Effective mass along ∇y from the ground state's density, in a centred rectangular lattice with plane group c2mm

In the infinite continuum, H = −∇² + (∇²√ρ)/√ρ has ground state √ρ, where

ρ = 1 − 0.35 C₁ + 0.8 C₂
C₁ = cos x cos y
C₂ = cos 2x

The coordinates are the phases of the reciprocal basis vectors, in which ∇² = ∂x² + 1.5∂y². For small k along ∇y the lowest band is φ|k|². Bound φ = m/m*, which is also a mean-field condensate's superfluid fraction at this density.

Bounds are rounded outwards (lower ones down, upper ones up). Percentages come from the printed numbers.

For periodic u, the state √ρ exp(iκ(y + u)) has energy κ²J, where J = ⟨ρ|∇(y + u)|²⟩ is a mean over the cell. The best u is exact to order κ², so φ = min J/1.5. Subdivision and a term-by-term estimate prove 0.18 ≤ ρ ≤ 2.15, so φ ≥ 0.18. By Cauchy–Schwarz, any conserved current also gives a lower bound. A uniform one gives φ ≥ 1/⟨1/ρ⟩ ≥ 0.58, and straight streamlines (Leggett) the mean of each line's harmonic mean, φ ≥ 0.97. At fixed y, ρ averages to 1, so no u(y) improves on φ ≤ 1.

Any u has a residual r = ∇·ρ∇(y + u), and correcting it would lower J by exactly ⟨r (−∇·ρ∇)⁻¹ r⟩. Replacing ρ there by its extremes puts the minimum between J − R/0.18 and J − R/2.15, where R = ⟨r (−∇²)⁻¹ r⟩. These four waves are needed, with −∇²f = tf:

wave | t | mean square
f₁ = cos x sin y | 2.5 | 1/4
f₂ = sin 2y | 6 | 1/2
f₃ = cos 2x sin 2y | 10 | 1/4
f₄ = cos 3x sin y | 10.5 | 1/4

∇y·∇C₁ = −1.5 f₁ and ∇y·∇C₂ = 0. So u = 0 has r = 0.525 f₁ and R = 0.525²×(1/4)/2.5 ≈ 0.02756, giving 0.897 ≤ φ ≤ 0.992, which gains nothing from below. Next vary u in f₁.

−∇·(C₁∇f₁) = (3/4) f₂ + (5/4) f₃
−∇·(C₂∇f₁) = (1/4) f₁ + (9/4) f₄

With coefficient c₁, J = 1.5 − 0.2625 c₁ + 0.675 c₁². Near its minimum, u = 0.19 f₁ has J ≈ 1.4745 and
r = 0.012 f₁ + 0.049875 f₂ + 0.083125 f₃ − 0.342 f₄.
Then R ≈ 0.00318 (88% from f₄, 6.5% from f₂, 5.4% from f₃ and the rest from f₁), so 0.971 ≤ φ ≤ 0.983. The best u has the symmetry of ∇y·∇ρ, and all such waves up to a cutoff give:

symmetrized waves in u | J/1.5 ≤ | φ ≥ | φ ≤ | width/(1 − φ) | time
1 with t ≤ 2.5 | 0.983 | 0.970 | 0.982 | 60% | 0.7 ms
3 with t ≤ 10 | 0.9828 | 0.9719 | 0.9819 | 50% | 0.4 ms
7 with t ≤ 22.5 | 0.9806 | 0.9784 | 0.9804 | 10% | 5 ms
16 with t ≤ 50.5 | 0.97997 | 0.97981 | 0.97996 | 0.75% | 0.8 ms
36 with t ≤ 118 | 0.979932 | 0.979903 | 0.979930 | 0.13% | 0.7 ms
80 with t ≤ 250 | 0.97992319 | 0.97992237 | 0.97992312 | 0.0037% | 1 ms
177 with t ≤ 550 | 0.97992295 | 0.97992294 | 0.97992295 | 5.0×10⁻⁵% | 8 ms

So 1.02048839 ≤ m*/m ≤ 1.02048841. Second order in ρ − 1 gives 1 − 0.02756/1.5, which is provably too high, by about 8.5% of 1 − φ. Along ∇x, φ lies in [0.5865, 0.5866], so that direction is heavier.

Changing the modulation gives:

ρ | second order | certified φ
1 − 0.175 C₁ + 0.4 C₂ | 0.9954 | [0.9954, 0.9955]
1 + 0.175 C₁ − 0.4 C₂ | 0.9954 | [0.9950, 0.9951]
1 + 0.8 C₂ | 1 | 1
1 − 0.35 C₁ | 0.9816 | [0.9813, 0.9814]